Ground state of 4 particles with the Yukawa repulsion exp(−r)/r in a 2D harmonic trap

4 identical classical particles move in 2 dimensions, each with the energy U = ρ²/2 at distance ρ from the centre. Each of the 6 pairs adds v = exp(−r)/r, with r the straight-line distance. Enclose the lowest energy E₀ over all configurations.

Bounds are rounded outwards (lower ones down, upper ones up). Gaps come from the printed bounds.

The tangent in r² at r = 1.35 gives v ≥ 0.41766 − 0.12381r² (rounded outwards). As Σ_pairs r² ≤ 4 Σρ², each particle is left with U − 0.49524ρ² ≥ 0, and E₀ ≥ 2.505. A regular 4-gon at ρ = 0.84 has the distances 1.188, 1.68. Unrounded, they give v = 0.256620, 0.110937, with U = 0.3528, so E₀ ≤ 2.659554.

The best of 600 numerical descents (4 mirror lines), with its particles grouped by ρ, and with distances and energies from the unrounded positions:
particles | ρ | azimuths φ (°) | nearest r | ΣU | Σv within
4 | 0.841 | 0 90 180 270 | 1.19 | 1.416043 | 1.243495
The total, verified and rounded up, gives E₀ ≤ 2.659538.

Let K(x, x′) = Σ_m K_m(ρ, ρ′) cos m(φ − φ′). If each K_m is a positive semidefinite form in a few functions of ρ, then Σ_ij K, with i = j included, is a sum of squares. Subtracting it and sharing the one-body terms among the pairs gives E₀ ≥ 6 min [v − 2K(x, x′) + W(x) + W(x′)] with W = [U − K(x, x)]/3. With functions adapted to the trial configuration above, a semidefinite program picks K at sampled positions, and the minimum is then bounded rigorously on small cells, and far out by the growth of U. Its dual, the relaxed optimum, is a pair distribution that no configuration need have. The table gives its (uncertified) particle count and mean ρ. Gaps are relative to 4a|v′(a)| = 2.24, with a = 1.19 the median nearest distance.
functions for m = 0, 1, … | relaxed optimum | lower bound | gap | seconds
2 1 | 4 at 0.83 | 2.518 | 6.3% | 3.9
3 1 1 | 4 at 0.8 | 2.6086 | 2.3% | 4.2
4 2 2 1 1 | 4 at 0.84 | 2.659474 | 0.0029% | 4.3

A harmonic costs nothing on a thin ring where its own sum vanishes. On the trial's largest row, the unrounded angles give Σ_ij cos m(φ − φ′) = 0, 0, 0, 16 for m = 1 to 4. Most of the best kernel's gap of 6.4×10⁻⁵ is lost in passing from sampled positions to whole cells.

In all, 2.659474 ≤ E₀ ≤ 2.659538, a gap of 0.0029% against the tangent's 6.9%.